Exact dimer ground states of the spin-(3/2, 3/2, ½, ½) orthogonal-dimer chain

Each cell n ∈ ℤ has spins aₙ, bₙ, cₙ and dₙ of lengths 3/2, 3/2, ½ and ½ (ħ = 1), in that order. With Tₙ = aₙ + bₙ and Uₙ = cₙ + dₙ,

H = D + λV, D = Σₙ [0.5 Tₙ² + 0.5 Uₙ²], V = Σₙ [dₙ·Tₙ₊₁ + cₙ·Tₙ].

Singlets on these dimers have energy 0. Bracket the range −λ₋ ≤ λ ≤ λ₊ in which no state is lower.

Bounds are rounded outwards (lower ones down, upper ones up), but values after ≈ are rounded to the nearest. Percentages come from the printed bounds.

If C is a spin, or a sum of spins, outside a dimer of total spin T, and has length at most ℓ, then −r T²/2 ≤ C·T ≤ ℓ T²/2, with r = 1 for ℓ = ½ and ℓ + 1 otherwise, the triplet being the worst case. H ≥ 0 as long as each dimer's term in D pays for its terms in λV.

For λ > 0, the terms of V, grouped by dimer, obey (dₙ₋₁ + cₙ)·Tₙ ≥ −2 Tₙ²/2, so λ₊ ≥ 1/2. H is also the sum of the translates of

0.5 T₂² + 0.25 U₁² + 0.25 U₂² + λ[d₁·T₂ + c₂·T₂],

which on c₁…d₂ first turns negative at |λ| = 0.8571 for total spin 0, 0.8052 for 1, 1.1926 for 2 and 1.6400 for 3 (and no sooner for any other), so λ₊ ≥ 0.805.

Any state with ⟨λV⟩ < 0 wins once |λ| > ⟨D⟩/|⟨V⟩|. Trial states that gained little or nothing are left out. As a product state that repeats every cell, couple b₁ with c₁ to total spin 1, pointing down, so that ⟨b₁·c₁⟩ = −5/4, ⟨bᶻ₁⟩ = −5/4 and ⟨cᶻ₁⟩ = 1/4; likewise a₂ with d₁, pointing up. Per cell this has ⟨D⟩ = 23/8 and ⟨V⟩ = −15/8, so λ₊ ≤ 23/15 ≈ 1.5333. The best state of a finite run, with singlets elsewhere, gives λ₊ ≤ 1.0307 on c₁…d₂ (total spin 1). Matrix-product states of bond dimension χ give λ₊ ≤ 1.3950/1.4274 ≤ 0.9774 (χ = 4), 1.5571/1.8957 ≤ 0.8214 (χ = 8) and 1.5128/1.8465 ≤ 0.8193 (χ = 16). Sharing each term among its copies in a cluster, equally or optimally, gives these lower bounds on λ₊:

best cluster tried of each length | equal shares | optimized | short of 0.8193 by | time
c₁…c₂ | 0.738 | 0.738 | 9.9% | 0.02 s
c₁…d₂ | 0.805 | 0.805 | 1.7% | 0.03 s
b₁…d₂ | 0.805 | 0.805 | 1.7% | 0.06 s
b₁…a₃ | 0.805 | 0.805 | 1.7% | 0.4 s
c₁…c₃ | 0.738 | 0.8130 | 0.77% | 3 s

So 0.813 ≤ λ₊ ≤ 0.8193. The lower bound comes from the row c₁…c₃, and the upper from the state with χ = 16, by separate certificates that are not printed.

For λ < 0, the terms of −V, grouped by dimer, obey −(dₙ₋₁ + cₙ)·Tₙ ≥ −Tₙ²/2, so λ₋ ≥ 1. H is also the sum of the translates of

0.5 T₂² + 0.25 U₁² + 0.25 U₂² + λ[d₁·T₂ + c₂·T₂],

which on c₁…d₂ first turns negative at |λ| = 1.3000 for total spin 1, 1.6116 for 2, 1.8284 for 3 and 2.0000 for 4 (and no sooner for any other), so λ₋ ≥ 1.3.

As a product state that repeats every two cells, couple a₁ with b₁ to a singlet, so that ⟨a₁·b₁⟩ = −15/4; couple d₁ + a₂ (spin 2) with c₁ to total spin 3/2, pointing up, so that ⟨c₁·d₁⟩ = −3/8, ⟨c₁·a₂⟩ = −9/8, ⟨dᶻ₁⟩ = 9/20, ⟨aᶻ₂⟩ = 27/20 and ⟨cᶻ₁⟩ = −3/10; couple b₂ + c₂ (spin 2) with d₂ to total spin 3/2, pointing up, so that ⟨b₂·d₂⟩ = −9/8, ⟨c₂·d₂⟩ = −3/8, ⟨bᶻ₂⟩ = 27/20, ⟨cᶻ₂⟩ = 9/20 and ⟨dᶻ₂⟩ = −3/10. Per cell this has ⟨D⟩ = 2529/800 and ⟨V⟩ = 543/400, so λ₋ ≤ 843/362 ≈ 2.3287. Finite runs give λ₋ ≤ 1.5235 on c₁…d₂ (total spin 1). Matrix-product states give λ₋ ≤ 1.34047/0.95876 ≤ 1.3982 (χ = 4), 1.28296/0.93735 ≤ 1.3688 (χ = 8), 1.27360/0.93912 ≤ 1.3562 (χ = 16) and 1.27058/0.93943 ≤ 1.3526 (χ = 32). Clusters give these lower bounds on λ₋:

best cluster tried of each length | equal shares | optimized | short of 1.3526 by | time
c₁…c₂ | 1.252 | 1.252 | 7.4% | 0.03 s
c₁…d₂ | 1.300 | 1.300 | 3.9% | 0.04 s
b₁…d₂ | 1.300 | 1.300 | 3.9% | 0.07 s
b₁…a₃ | 1.300 | 1.300 | 3.9% | 0.4 s
c₁…c₃ | 1.252 | 1.313 | 2.9% | 3 s

So 1.313 ≤ λ₋ ≤ 1.3526. The lower bound comes from the row c₁…c₃, and the upper from the state with χ = 32, by separate certificates that are not printed.